NH⁷⁺ at a bond length of 0.4: a short moment bootstrap, with its complete proof

An electron moves around two fixed nuclei on the z axis: A, of charge 7, at z = −0.2, and B, of charge 1, at z = 0.2. Its distances are a from A and b from B. E is the ground-state energy. In atomic units, without the constant Coulomb energy between A and B,
  H = −∇²/2 + V, with V = −7/a − 1/b.
A large variational calculation gives a computed E, which guides the searches but is not used in the proofs. The task is to bound E from both sides without a basis set, by a proof that can be checked by hand.

Use the prolate spheroidal coordinates λ = 5(a + b)/2 and μ = 5(a − b)/2, and let p = λ² − μ², so that λ ≥ 1, −1 ≤ μ ≤ 1 and V = 30μ/p − 40λ/p. The lowest state is unique and has no nodes, so it is a function of λ and μ. With Δ = ∇²,
  |∇λ|² = 25(λ² − 1)/p, |∇μ|² = 25(1 − μ²)/p, ∇λ·∇μ = 0, Δλ = 50λ/p, Δμ = −50μ/p.

Let ψ be the lowest state, ⟨X⟩ the mean of X with weight |ψ|², and g = ∇ ln ψ. For any function f, ⟨f(H − E)⟩ = 0, which after integrating by parts reads
  ⟨f|g|²/2 + f(V − E) − Δf/4⟩ = 0.
For any vector field Y, integrating by parts gives
  ⟨Y·g + div Y/2⟩ = 0,
where div(h∇v) = ∇h·∇v + hΔv. Here Y and ∇f must stay bounded near the charges, have no jumps, and grow at most like a power, so that no boundary term is left. The bootstrap keeps a few of these identities, forgets that they come from a wave function, and allows any probability distribution of the configuration and of g that satisfies them. The bound is the lowest energy of any allowed distribution. An identity that this distribution already satisfies can't improve it alone. One that it violates may not either, if other distributions tie with it. To prove a bound, add the identities with multipliers, so that f and Y become sums. Completing the square in g gives
  ⟨f(V − E) − Δf/4 + div Y/2 − |Y|²/(2f)⟩ ≤ 0, provided that f ≥ 0.
So if the function in these brackets is nowhere negative with E₀ in place of E, then (E − E₀)⟨f⟩ ≥ 0, and E ≥ E₀. “Proved” means that this was verified rigorously for all configurations by Bernstein subdivision. Proved bounds are rounded outwards, the window comes from the printed bounds, and its percentage is rounded up. Limits are for ε → 0⁺, and a vanishing probability can still add to a mean that is large there. The distributions are rounded, so they meet even the kept identities only to within about 3% of their terms.

Each round scans a list of 18 simple identities for single additions, taking each f with its matching Y. It also looks for groups, by adding all the identities up to some degree and, if they gain, dropping the least useful in turn. It sets aside additions that gain too little, are numerically doubtful, or would bring more than 6 new identities or 11 in all. Of the rest it keeps the one with the largest estimate of ln(old gap/new gap)/(n + 1), even if another has a better bound. Here n is the number of identities added, and the gap is to the computed E. Any other additions shown are picked afterwards, and only if their bounds are worse and don't nearly tie. The tests on the distributions also come afterwards, and play no part in the choice.

Start with (1) and (2):
  (1) f = 1: ⟨|g|²⟩/2 + 30⟨μ/p⟩ − 40⟨λ/p⟩ − E = 0.
  (2) Y = ∇λ: ⟨∇λ·g⟩ + 25⟨λ/p⟩ = 0.
With f = 1 and Y = 2.8∇λ, E ≥ −98 is proved.
The allowed distribution with the lowest energy is about this one (computed), which no wave function has:
  probability 1 at λ = 1/ε + 1, μ = 0 (far away, in the midplane), with g = −2.8∇λ
  probability 5.6ε at λ = 1, μ = ε − 1 (at A), with g = −2.8∇λ

Round 1. Some of the candidate identities, tested on this distribution with E = −98:
  (3) Y = ∇μ: ⟨∇μ·g⟩ − 25⟨μ/p⟩ = 0.
    Here the left side is 0 + 70.0 ≈ 70.0.
  (4) Y = μ∇μ: ⟨μ∇μ·g⟩ + 25⟨1/p⟩/2 − 75⟨μ²/p⟩/2 = 0.
    Here the left side is 0 + 35 − 105 ≈ −70.
  (5) Y = λ∇μ: ⟨λ∇μ·g⟩ − 25⟨λμ/p⟩ = 0.
    Here the left side is 0 + 70.0 ≈ 70.0.
  (6) f = λ: ⟨λ|g|²⟩/2 − 25⟨λ/p⟩/2 − 40⟨λ²/p⟩ + 30⟨λμ/p⟩ − E⟨λ⟩ = 0.
    Here the left side tends to +∞.
  (7) Y = λ∇λ: ⟨λ∇λ·g⟩ + 75⟨λ²/p⟩/2 − 25⟨1/p⟩/2 = 0.
    Here the left side tends to −∞.
Adding identities to those kept so far would give (computed):
  (3): E ≥ −32.0
  (4): E ≥ −34.4
  (5): E ≥ −50.0
  (6) and (7): E ≥ −85.4
  (3) and (4): E ≥ −27.6
Keep (3) and (4). With f = 1 and Y = 1.45∇λ + (1.215 − 0.174μ)∇μ, E ≥ −27.63 is proved.
The allowed distribution with the lowest energy is about this one (computed), which no wave function has:
  probability 0.919 at λ = 1.4, μ = −0.74 (0.13 from A), with g = −1.45∇λ − 1.34∇μ
  probability 0.081 at λ = 1.4, μ = 1 (on the axis, 0.080 from B), with g = −1.45∇λ − 1.04∇μ

Round 2. Some of the candidate identities, tested on this distribution with E = −27.63:
  (8) Y = μ∇λ: ⟨μ∇λ·g⟩ + 25⟨λμ/p⟩ = 0.
    Here the left side is 13.8 − 13.9 ≈ −0.1.
  (9) Y = λμ∇μ: ⟨λμ∇μ·g⟩ + 25⟨λ/p⟩/2 − 75⟨λμ²/p⟩/2 = 0.
    Here the left side is 10.2 + 12.9 − 23.1 ≈ 0.0.
  (10) Y = μ²∇μ: ⟨μ²∇μ·g⟩ + 25⟨μ/p⟩ − 50⟨μ³/p⟩ = 0.
    Here the left side is −5.40 − 9.93 + 8.96 ≈ −6.37.
  (5) as above.
    Here the left side is −13.8 + 13.9 ≈ 0.1.
Adding identities to those kept so far would give (computed):
  (8): no gain (meaning under about 1% of what is left to gain)
  (9): no gain
  (10): E ≥ −27.22
  (5): no gain
Keep (10). The optimum is near f = 1 and Y = 1.44∇λ + (1.27 − 0.174μ − 0.0698μ²)∇μ.
The search goes on, and adds identities in one more round. A short proof is then sought for each round in turn, from the last back, and this is the latest round that gives one. The best bound proved along the way, by Bernstein subdivision, is E ≥ −27.035, with f = 1 − 0.141μ + 0.0036λ² − 0.1414μ² and Y = (1.40666 + 0.0334λ − 0.2μ − 0.21μ²)∇λ + (1.2253 − 0.469μ − 0.24μ²)∇μ.

No short proof is found for E₀ = −27.24, so settle for E₀ = −27.3. Try larger and larger scales for the multipliers, rounding them to whole numbers one at a time and optimizing the rest again. The shortest proof found has f = 80 and Y = 115∇λ + (102 − 14μ − 6μ²)∇μ. Then
  Δf = 0
  div Y = −50(7 − 115λ + 108μ − 21μ² − 12μ³)/p
  |Y|² = 330625(λ² − 1)/p + 25(1 − μ²)(102 − 14μ − 6μ²)²/p
  U = f(V − E₀) − Δf/4 + div Y/2 = (2184p − 25(7 + 13λ + 12μ − 21μ² − 12μ³))/p
No term of f is negative, so it remains to show that 2fU ≥ |Y|². Multiply by D = λ² − μ², which is positive:
  2DU = −350 − 650λ − 600μ + 4368λ² − 3318μ² + 600μ³
  D|Y|² = −70525 − 71400μ + 330625λ² − 285800μ² + 75600μ³ + 26600μ⁴ − 4200μ⁵ − 900μ⁶
  N = D(2fU − |Y|²) = 42525 − 52000λ + 23400μ + 18815λ² + 20360μ² − 27600μ³ − 26600μ⁴ + 4200μ⁵ + 900μ⁶
N/(Df²) is lowest near λ = 1.5, μ = −0.41, so try simple squares, including some that are small there, along with factors that can't be negative in any configuration, and choose among them by linear programming:
  N = 3600(3 − 2λ)² + 4000(1 + 2μ)²(1 − μ²) + 280(1 − μ²)(2 + 5μ)² + 500(1 + 2μ)²(1 − μ²)² + 4400(λ − 1)² + 100(1 + 11μ²)(1 + μ)(1 − μ)³ + 5 + 15λ² + 380μ²
In the final forms, every term is a product of squares and of factors that are nonnegative in the allowed ranges, so N ≥ 0 everywhere, and E ≥ −27.3.

For an upper bound, try ψ = P exp(−S), with S = αλ and P a polynomial. With the parameters optimized (computed), a constant polynomial gives −19.208. Add up to three more terms, one at a time, for as long as each closes at least 5% of the gap to the computed E and leaves the working short.
For the first of them, 10 candidates are tried. The best, and a few of those that do clearly worse, would give:
  λμ²: −19.419
  λ³: −19.211
  μ⁴: −19.399
  μ: −25.050
  λμ: −24.185
Keep μ.
The other nine are tried for the next term, and are listed in the same way:
  λ²μ²: −26.006
  λμ²: −26.578
  μ³: −25.096
  λ: −25.050
  μ²: −26.792
Keep μ².
The other eight are tried for the next term, and are listed in the same way:
  μ³: −26.987
  λ: −26.792
  λ²μ²: −26.792
Keep μ³.

Take S = 10λ/7 and P = 26 − 34μ + 27μ² − 12μ³. By the variational principle E ≤ ⟨WP² + |∇P|²/2⟩/⟨P²⟩, where ⟨X⟩ is now the mean of X with weight exp(−2S). Here
  W = V + ΔS/2 − |∇S|²/2 = 10(125 − 21λ + 147μ − 125λ²)/(49p)
  P² = 676 − 1768μ + 2560μ² − 2460μ³ + 1545μ⁴ − 648μ⁵ + 144μ⁶
  |∇P|²/2 = 50(289 − 918μ + 1052μ² − 54μ³ − 1017μ⁴ + 972μ⁵ − 324μ⁶)/p
The volume element is proportional to λ² − μ², with μ from −1 to 1 and λ from 1 to ∞. Every integrand is then a polynomial times exp(−kλ), and the integrals Aₙ of λⁿ exp(−kλ) obey Aₙ = A₀ + nAₙ₋₁/k.
With the exact means, ⟨P²⟩ ≈ 1639.00 and ⟨WP² + |∇P|²/2⟩ ≈ −44231.3, which proves E ≤ −26.986.

Together, −27.3 ≤ E ≤ −26.986, a window of 0.314. The continuum starts at 0, so the state is bound, and the window is at most 1.2% of its binding energy.